Driven two-mode Jaynes–Cummings model: third level of a sector

A doublet (σz = ±1, σ₊ = σ₋† = |↑⟩⟨↓|) couples to untruncated oscillators a and b. In units of a's quantum,
H = a†a + b†b + 1.5σz + 0.25(abσ₊ + a†b†σ₋) + (σ₊ + σ₋).
Enclose the third-lowest eigenvalue E among the states that H connects to |0,0,↓⟩ (no quanta in a, none in b).

Bounds are rounded outwards (lower ones down, upper ones up). Gaps and percentage errors come from the printed numbers.

abσ₊ annihilates |0,0,↓⟩, and σ₊ and a†b†σ₋ alternately generate |0,0,↓⟩, |0,0,↑⟩, |1,1,↓⟩, |1,1,↑⟩, |2,2,↓⟩, …. In this chain d(n) = ⟨n|H|n⟩ and β(n) = ⟨n−1|H|n⟩², counting sites from 0.
|j,j,↓⟩: d(2j) = j + j − 1.5 = 2j − 1.5, β(2j) = 0.0625j².
|j,j,↑⟩: d(2j+1) = j + j + 1.5 = 2j + 1.5, β(2j+1) = 1.
Thus d = −1.5, 1.5, 0.5, 3.5, 2.5, 5.5, 4.5, 7.5, … and β = 0, 1, 0.0625, 1, 0.25, 1, 0.5625, 1, ….

For any weight q > 0, a link can lower the energy by at most qψ(n)² + (β/q)ψ(n−1)², by a completed square. So H ≥ diag R, with R(n) = d(n) − q(n) − β(n+1)/q(n+1) and q(0) = 0. For the tail, q(2j) = 0.625j and q(2j+1) = 3.2 give
R(2j) = 2j − 1.5 − 0.625j − 0.3125 = 1.375j − 1.8125,
R(2j+1) = 2j + 1.5 − 3.2 − 0.1(j+1) = 1.9j − 1.8.
Beyond site 6, R(n) ≥ R(8) = 3.6875 ≥ x = 1.827, so there the pivots of H − x, eliminated inwards by p(n) = d(n) − x − β(n+1)/p(n+1), are at least q(n). From q(7) = 3.2, rounding down:
p(6): 2.673 − 1/3.2 → 2.36
p(5): 3.673 − 0.5625/2.36 → 3.434
p(4): 0.673 − 1/3.434 → 0.381
p(3): 1.673 − 0.25/0.381 → 1.016
p(2): −1.327 − 1/1.016 → −2.312
p(1): −0.327 + 0.0625/2.312 → −0.3
p(0): −3.327 + 1/0.3 → 0.006
With two negative pivots, Sylvester's law of inertia allows at most two levels below x, so E ≥ 1.827.

Cutting the chain after site 6 can only raise each level (Ritz). At x = 1.829, rounding up:
p(6): 2.671 → 2.671
p(5): 3.671 − 0.5625/2.671 → 3.461
p(4): 0.671 − 1/3.461 → 0.383
p(3): 1.671 − 0.25/0.383 → 1.019
p(2): −1.329 − 1/1.019 → −2.31
p(1): −0.329 + 0.0625/2.31 → −0.301
p(0): −3.329 + 1/0.301 → −0.006
Three are negative, so E < 1.829.

Likewise, with more digits and enough sites to converge, for levels 1 to 4:
level | uncoupled | lower | upper
1 | −1.5 | −1.8053 | −1.8052
2 | 0.5 | 0.1578 | 0.1579
3 | 1.5 | 1.8275 | 1.8276
4 | 2.5 | 2.0700 | 2.0701
Levels 3 and 4 stay at least 0.242 apart.

Levels 2 to 4 have the mean spacing D ≈ 0.956. Each row is a separate certificate, whose pivots keep more digits than the worked ones.
last site kept | lower (pivots) | upper (chain cut there) | gap/D | time
2 | 0.10 (tail) | 1.85 | 1.8 | 3 ms
3 | 0.93 (tail) | 1.84 | 0.95 | 3 ms
4 | 1.8271 | 1.8301 | 0.0031 | 3 ms
5 | 1.82746 | 1.82787 | 4.3e-4 | 4 ms
7 | 1.8275800 | 1.8275818 | 1.9e-6 | 3 ms
8 | 1.827580785 | 1.827580853 | 7.1e-8 | 3 ms
(tail): set by the least R further out.

The uncertified eigenvector's largest weights are 88.1% on |0,0,↑⟩ and 8.0% on |0,0,↓⟩, with ⟨a†a⟩ ≈ 0.0576, ⟨b†b⟩ ≈ 0.0576 and ⟨σz⟩ ≈ 0.786. Second-order perturbation theory about site 1 gives 1.5 + 1/3 + 0.0625/1 ≈ 1.8958, which is too high by 7.1% of D.